Stretching zero-point energy of cyanoacetylene

Consider the 4 bonds of cyanoacetylene (SMILES C#CC#N), leaving out all other motion: 1 is C–N (1.164 Å, a = 2.16 Å⁻¹); 2 is C–C (1.378 Å, a = 1.82 Å⁻¹); 3 is C–C (1.214 Å, a = 1.88 Å⁻¹); 4 is C–H (1.075 Å, a = 1.87 Å⁻¹). With Δrᵢ a bond's extension and aᵢ its Morse parameter, let xᵢ = aᵢΔrᵢ ∈ ℝ, pᵢ = −i∂/∂xᵢ and yᵢ = 1 − exp(−xᵢ). Wilson's kinetic matrix and B3LYP/def2-SVP force constants, rounded and without couplings under 0.4%, give symmetric matrices g and f. In cm⁻¹, H = p·gp + y·fy, with

p·gp = 12.2p₁² + 9.31p₂² + 9.93p₃² + 63.4p₄² − 11p₁p₂ − 9.6p₂p₃ − 9.9p₃p₄,
y·fy = 104000y₁² + 58200y₂² + 121000y₃² + 46100y₄² + 8100y₁y₂ − 4800y₁y₃ + 8800y₂y₃ − 1500y₃y₄.

Bound its lowest eigenvalue E. All claims are about this model, not about experiment.

Bounds, including any figure marked "at least", are rounded outwards (lower ones down, upper ones up); within lower bounds, ε and d·η/2 are rounded up. The percentages below come from the printed numbers.

Uncoupled, each bond would be a Morse oscillator with energy √(gᵢᵢfᵢᵢ) − gᵢᵢ/4, in all 1123.360 + 733.772 + 1093.661 + 1693.752 = 4644.545. Since |2gᵢⱼpᵢpⱼ| ≤ ε(gᵢᵢpᵢ² + gⱼⱼpⱼ²) for ε = |gᵢⱼ|/√(gᵢᵢgⱼⱼ), and likewise for f, paying for the cross terms leaves the shares (0.483, −0.017, 0.302, 0.802) of the gᵢᵢ and (0.925, 0.894, 0.914, 0.989) of the fᵢᵢ. With a share that is negative, this way of separating the bonds gives no useful bound.

Completing a square with any vector field F(x) gives p·gp ≥ div F − F·g⁻¹F. Take F = N(y − η) for a matrix N with diagonal d, so that div F = Σdᵢ(1 − yᵢ), and put η = f⁻¹d/2. What remains is a quadratic form, and

E ≥ tr N − d·η/2 whenever f − Nᵀg⁻¹N ⪰ 0.

For N = diag(709.7, 255.9, 565.8, 1517.7) that matrix has the pivots 39500, 38100, 44700, 0.618, and E ≥ 3049.1 − 14.65. The choice N = √(gf) makes the matrix vanish. Its trace is half the sum of the harmonic frequencies 919.7, 2186.2, 2398.0, 3470.8, which before their rounding is at least 4487.34. It has d = (1092.95, 633.75, 1056.00, 1704.65) and η = (0.00517, 0.00475, 0.00441, 0.0186), whose unrounded values give d·η/2 ≤ 22.48.

From above, take the product of exp(−bᵢ(1 − mᵢ)xᵢ + bᵢyᵢ), with b = (92.33, 79.07, 110.4, 26.97) and means ⟨y⟩ = m = (0.0053, 0.00561, 0.00455, 0.0186). Its energy is 2310.92 (kinetic) + 2310.45 (variances) + 23.43 (m·fm). Ritz's method multiplies it by polynomials in y. Each distance below is to the best opposite bound, 4464.86 or 4465.28, relative to the anharmonic correction 22.48.

method | bound | distance | time
N diagonal | ≥ 3034.45 | 6360% | 30 ms
N on bonds that meet (10 entries) | ≥ 4393.3 | 320% | 30 ms
N full (16 entries) | ≥ 4464.86 | 1.9% | 7 ms
degree 0 (1 function) | ≤ 4644.8 | 800% | 30 ms
degree 2 (15 functions) | ≤ 4486.9 | 98% | 30 ms
degree 4 (70 functions) | ≤ 4468.3 | 15% | 40 ms
degree 6 (210 functions) | ≤ 4465.75 | 4.0% | 50 ms
degree 8 (495 functions) | ≤ 4465.36 | 2.2% | 50 ms
degree 12 (1820 functions) | ≤ 4465.28 | 1.9% | 90 ms

So 4464.86 ≤ E ≤ 4465.28 for cyanoacetylene, and the uncoupled value is too high by at least 170.

Forcing some entries of N to zero, and maximizing its trace again, shows what the 5 kinds of pair with the largest |NᵢⱼNⱼᵢ| are worth; the loss is the fall in the lower bound. Couplings are relative to the geometric mean of the diagonal, and the correlation of the y's is the Ritz state's.

pairs | bonds | in g | in f | correlation | loss
(1,2) | C–N, C–C | −0.516 | 0.052 | −0.317 | 430
(2,3) | C–C, C–C | −0.499 | 0.052 | −0.313 | 410
(3,4) | C–C, C–H | −0.197 | −0.010 | −0.095 | 240
(1,3) | C–N, C–C | 0 | −0.021 | −0.007 | 60
(2,4) | C–C, C–H | 0 | 0 | −0.014 | 3.8

For other masses, recalculate the full N, and the Ritz value at degree 12 with b and m adapted to the new g. A deuteron on bond 4 makes g₄₄ = 34.18 and 4007.31 ≤ E ≤ 4007.76.

Gaps and ratios use the printed bounds unless stated. Intermediate decimals and uncertified values are each rounded from full precision. The final lower bound is that of the full N, kept to eight decimals.